A renormalized lower bound for the spin-1 XXZ chain with single-ion anisotropy and rhombic anisotropy

Each site n ∈ ℤ has a spin Sₙ of length 1 (ħ = 1), and

H = Σₙ [SˣₙSˣₙ₊₁ + SʸₙSʸₙ₊₁ + 2 SᶻₙSᶻₙ₊₁ − 0.5 [(Sᶻₙ)² + (Sˣₙ)² − (Sʸₙ)²]].

Bound the ground-state energy per site, e, by consistent marginals that a matrix-product tensor compresses.

Bounds are rounded outwards (lower ones down, upper ones up). Gaps come from the printed numbers.

Turning every second spin by π about y makes the summand −SˣₙSˣₙ₊₁ + SʸₙSʸₙ₊₁ − 2 SᶻₙSᶻₙ₊₁ − 0.5 [(Sᶻₙ)² + (Sˣₙ)²] + 0.5 (Sʸₙ)², and all below is in that frame. Take the matrix-product state with A(+) = [[15, 0], [0, 0]], A(0) = [[0, −6], [−6, 0]] and A(−) = [[1, 0], [0, 3]]. On the entries 11, 12, 22 of a symmetric M, its transfer map M → ΣAMAᵀ is [[226, 0, 36], [0, 39, 0], [36, 0, 9]], with leading eigenvalue (235 + √52273)/2 ≈ 231.82. Contracting with the fixed point [[0.861, 0], [0, 0.139]] (shown rounded) on both sides gives ⟨SˣₙSˣₙ₊₁⟩ = 0.17741, ⟨SʸₙSʸₙ₊₁⟩ = −0.13698, ⟨SᶻₙSᶻₙ₊₁⟩ = 0.90999, ⟨(Sᶻₙ)²⟩ = 0.95110, ⟨(Sˣₙ)²⟩ = 0.58751 and ⟨(Sʸₙ)²⟩ = 0.46139, so e ≤ −2.6729. Bond dimension χ = 32 gives e ≤ −2.67908. The best product state found has −2.53125, which puts the correlation energy at about 0.14783. Gaps to −2.67908, in brackets below, are fractions of that.

Minimizing the energy over density matrices of a window whose left and right marginals agree gives e ≥ −3.182 on 2 sites (340%), −2.754 on 3 (51%), −2.709 on 4 (20%) and −2.6881 on 5 (6.1%), the last in 1 s.

Beyond four sites, keep only ω = (1⊗W⊗1)ρ(1⊗W⊗1)ᵀ, of side 9χ², where W sends the inner spins to the product of their matrices: ++ → [[225, 0], [0, 0]], +0 → [[0, −90], [0, 0]], +− → [[15, 0], [0, 0]], 0+ → [[0, 0], [−90, 0]], 00 → [[36, 0], [0, 36]], 0− → [[0, −18], [−6, 0]], −+ → [[15, 0], [0, 0]], −0 → [[0, −6], [−18, 0]], −− → [[1, 0], [0, 9]], and so on. If R and L multiply in one more spin's matrix on the right and on the left, the next length's ω′ ⪰ 0 has tr_right ω′ = (1⊗R)ω(1⊗R)ᵀ and tr_left ω′ = (L⊗1)ω(L⊗1)ᵀ. The state is also averaged over the rotation by π about z and the rotation by π about x, which the four-site ρ must respect. The true state meets all these conditions whatever the tensor, so each entry below is a lower bound on e. A column ends when it stalls, closes the gap or grows costly.

sites | side of ρ | the tensor above | a χ = 3 tensor with energy −2.67880
6 | 729 | −2.6835 (3.0%), 0.2 s | −2.6827 (2.4%), 1 s
8 | 6561 | −2.6820 (2.0%), 0.2 s | −2.67989 (0.55%), 2 s
12 | 3¹² | −2.6819 (1.9%), 0.4 s | −2.67950 (0.28%), 6 s
16 | 3¹⁶ | −2.6819 (1.9%), 0.7 s | −2.67950 (0.28%), 9 s

Compression leaves a gap of 0.00042 at best in this table, 21 times smaller than the 0.00902 of five full sites. A random χ = 2 tensor gives −2.6825 (2.3%) on 12 sites. Altogether −2.67950 ≤ e ≤ −2.67908. The lower bound comes from the table's entry for 16 sites and χ = 3, and the upper from the state with χ = 32, by separate certificates that are not printed.

uncertified mean, in the turned frame | optimum on 16 sites, χ = 3 | a trial state of large χ
SˣₙSˣₙ₊₁ | 0.1745 | 0.1729
SʸₙSʸₙ₊₁ | −0.1325 | −0.1312
SᶻₙSᶻₙ₊₁ | 0.9150 | 0.9160
(Sᶻₙ)² | 0.9556 | 0.9563
(Sˣₙ)² | 0.5870 | 0.5867
(Sʸₙ)² | 0.4574 | 0.4570